From D towards DQG, one inequality at a time: triplet BS⁺, (6e, 7o)

The bond length is set to 1.71 Å. H is the Coulomb Hamiltonian of 6 electrons in the 7 natural orbitals of a ³B₁ CASSCF/cc-pVDZ solution, with 7 inner orbitals (5 a₁, 1 b₁, 1 b₂) kept full. This finite model is defined by its integrals in double precision, and its lower bounds say nothing about the continuum.

Orbitals (C2v labels; main atomic weights):
1 (a₁): σ; S 3p 61%, B 2s 26%
2 (b₂): π; S 3p 78%, B 2p 21%
3 (a₁): σ on B; B 2s 50%, B 2p 44%
4 (b₁): π; S 3p 82%, B 2p 17%
5 (b₂): π*; B 2p 69%, S 3p 21%, non-valence 10%
6 (a₁): σ*; S 3p 30%, B 2p 28%, non-valence 17%
7 (b₁): π*; B 2p 72%, S 3p 17%, non-valence 11%

The determinant Φ with occupations |2211000⟩ and unpaired spins up lies at −421.8028 hartree. E is H's lowest triplet eigenvalue, in millihartree (mEh) from there, and −E will be called the correlation energy. Starting from the D lower bound, how much does each short violated inequality of type Q or G buy?

Energy bounds are rounded outwards (lower ones down, upper ones up). The gaps and percentages that follow come from the printed numbers.

⟨H⟩ is linear in the one- and two-electron density matrices (the moments), so its minimum under conditions that every state obeys is a lower bound, here certified in interval arithmetic. The minimizing moments are called the optimum. With annihilators a, occupations n = a†a and their total N, ⟨B†B⟩ ≥ 0 for any linear combination B of monomials aa (D), a†a† (Q) or a†a (G). With S_z = S = 1, the sum rules are ⟨X(N↑ − 4)⟩ = ⟨X(N↓ − 2)⟩ = ⟨XS₊⟩ = 0 for X = 1 or a†a.

Full CI (150 ³B₁ functions) gives a state Ψ with the leading weights |2211000⟩ 0.944, |2011200⟩ 0.010, |1111110⟩ 0.0082, |2110101⟩ 0.0076, |2111100⟩ 0.0050, |1210011⟩ 0.0041 and occupations 1.960, 1.950, 0.999, 0.987, 0.054, 0.025, 0.024. Another triplet lies only about 1.4 mEh higher, so an optimum may resemble a mixture of states more than Ψ. Ψ proves E ≤ −60.81 and is numerically exact, so a lower bound's gap to that is its own slack. D gives E ≥ −1037.4, a gap of 1606% of the correlation energy, and DQG gives E ≥ −70.26 (16%, in 0.2 s). Each step below finds a few monomials that expose a violation in the last optimum, imposes the condition on all their combinations (a small block of its matrix), and minimizes again. Progress is given as a share of the way from D to DQG. Moments are uncertified, and those of the D optimum include the occupations 2.593, 0.028, 2.901, 0.021, 0.018, 0.421, 0.018.

Step 1. The optimum violates G on orbitals 1 [σ] and 3 [σ on B]. For B = a†₃↑a₁↑, B†B = n₁↑(1−n₃↑) = n₁↑ − n₁↑n₃↑ has the mean 0.010 in Ψ, but −3.329 in that optimum. Then E ≥ −979.7, up by 57.7, and 6.0% of the way.

Step 2. The optimum violates G on orbitals 1 [σ] and 2 [π]. For B = a†₁↑a₂↑, B†B = (1−n₁↑)n₂↑ = n₂↑ − n₁↑n₂↑ has the mean 0.013 in Ψ, but −1.116 in that optimum. Then E ≥ −975.2, up by 4.5, and 6.4% of the way.

Step 3. The optimum violates G on orbitals 1 [σ] and 4 [π]. For B = a†₁↑a₄↑, B†B = (1−n₁↑)n₄↑ = n₄↑ − n₁↑n₄↑ has the mean 0.014 in Ψ, but −1.182 in that optimum. Then E ≥ −956.8, up by 18.4, and 8.3% of the way.

Step 4. The optimum violates G on orbitals 2 [π] and 3 [σ on B]. For B = a†₃↑a₂↑, B†B = n₂↑(1−n₃↑) = n₂↑ − n₂↑n₃↑ has the mean 0.009 in Ψ, but −1.225 in that optimum. Then E ≥ −955.3, up by 1.5, and 8.5% of the way.

Step 5. The optimum violates G on orbitals 3 [σ on B] and 4 [π]. For B = a†₄↑a₃↑, B†B = n₃↑(1−n₄↑) = n₃↑ − n₃↑n₄↑ has the mean 0.015 in Ψ, but −1.450 in that optimum. Then E ≥ −922.8, up by 32.5, and 12% of the way.

Step 6. The optimum violates G on orbitals 1 [σ] and 3 [σ on B]. Take B₁ = a†₃↑a₁↓ and B₂ = a†₁↑a₁↓.
rounded mean of | Ψ | after step 5
B₁†B₁ = n₁↓(1−n₃↑) = n₁↓ − n₁↓n₃↑ | 0.005 | −0.231
B₂†B₂ = (1−n₁↑)n₁↓ = n₁↓ − n₁↑n₁↓ | 0.007 | −0.360
B₁†B₂ = −n₁↓a†₁↑a₃↑ | 0.002 | 0.929
The last column's −0.360 for B₂ is already impossible, and the cross term makes it worse. For B = B₁ − B₂, ⟨B†B⟩ = −0.231 − 0.360 − 2×0.929 = −2.449, against 0.008 in Ψ. Then E ≥ −891.5, up by 31.3, and 15% of the way.

Step 7. The optimum violates G on orbitals 1 [σ], 3 [σ on B] and 4 [π]. Take B₁ = a†₁↑a₄↑ and B₂ = a†₃↑a₄↑.
rounded mean of | Ψ | after step 6
B₁†B₁ = (1−n₁↑)n₄↑ = n₄↑ − n₁↑n₄↑ | 0.014 | 0.000
B₂†B₂ = (1−n₃↑)n₄↑ = n₄↑ − n₃↑n₄↑ | 0.009 | −0.277
B₁†B₂ = −n₄↑a†₃↑a₁↑ | −0.001 | 0.971
The last column's −0.277 for B₂ is already impossible, and the cross term makes it worse. For B = B₁ − B₂, ⟨B†B⟩ = 0.000 − 0.277 − 2×0.971 = −2.219, against 0.025 in Ψ. Then E ≥ −855.1, up by 36.4, and 19% of the way.

Step 8. The optimum violates G on orbitals 1 [σ], 2 [π] and 3 [σ on B]. Take B₁ = a†₃↑a₂↑ and B₂ = a†₁↑a₂↑.
rounded mean of | Ψ | after step 7
B₁†B₁ = n₂↑(1−n₃↑) = n₂↑ − n₂↑n₃↑ | 0.009 | 0.000
B₂†B₂ = (1−n₁↑)n₂↑ = n₂↑ − n₁↑n₂↑ | 0.013 | 0.000
B₁†B₂ = −n₂↑a†₁↑a₃↑ | −0.001 | 1.225
In the last column B₁ has a mean square of about zero, which by Cauchy–Schwarz leaves no room for such a cross term. For B = B₁ − B₂, ⟨B†B⟩ = 0.000 + 0.000 − 2×1.225 = −2.450, against 0.024 in Ψ. Then E ≥ −796.9, up by 58.2, and 25% of the way.

Step 9. The optimum violates Q on orbital 3 [σ on B]. For B = a†₃↑a†₃↓, B†B = (1−n₃↑)(1−n₃↓) = 1 − n₃↑ − n₃↓ + n₃↑n₃↓ has the mean 0.005 in Ψ, but −0.449 in that optimum. Then E ≥ −776.0, up by 20.9, and 27% of the way.

Step 10. The optimum violates Q on orbitals 1 [σ] and 3 [σ on B]. Take B₁ = a†₃↑a†₃↓ and B₂ = a†₁↓a†₃↑.
rounded mean of | Ψ | after step 9
B₁†B₁ = (1−n₃↑)(1−n₃↓) = 1 − n₃↑ − n₃↓ + n₃↑n₃↓ | 0.005 | 0.000
B₂†B₂ = (1−n₁↓)(1−n₃↑) = 1 − n₁↓ − n₃↑ + n₁↓n₃↑ | 0.004 | −0.049
B₁†B₂ = (1 − n₃↑)a†₁↓a₃↓ | 0.000 | −0.574
The last column's −0.049 for B₂ is already impossible, and the cross term makes it worse. For B = B₁ + B₂, ⟨B†B⟩ = 0.000 − 0.049 − 2×0.574 = −1.197, against 0.009 in Ψ. Then E ≥ −703.1, up by 72.9, and 35% of the way.

Some later steps, taken in the same way:
step | type | the block's lowest eigenvalue | E ≥ | of the way | gap over −E
15 | G | −0.50 | −675.5 | 37% | 1011%
20 | Q | −0.41 | −653.8 | 40% | 975%
30 | G | −0.25 | −625.1 | 43% | 928%
40 | Q | −0.17 | −586.2 | 47% | 864%

At step 10, withdrawing the block of step 1, 2, 3, 4, 5, 6, 7, 8, 9 or 10 would cost 30.2, under 0.1, under 0.1, under 0.1, under 0.1, 28.1, 10.0, 10.8, under 0.1 or 72.9 mEh. After step 40, the whole matrices still have an eigenvalue of −0.32 in Q and −1.6 in G.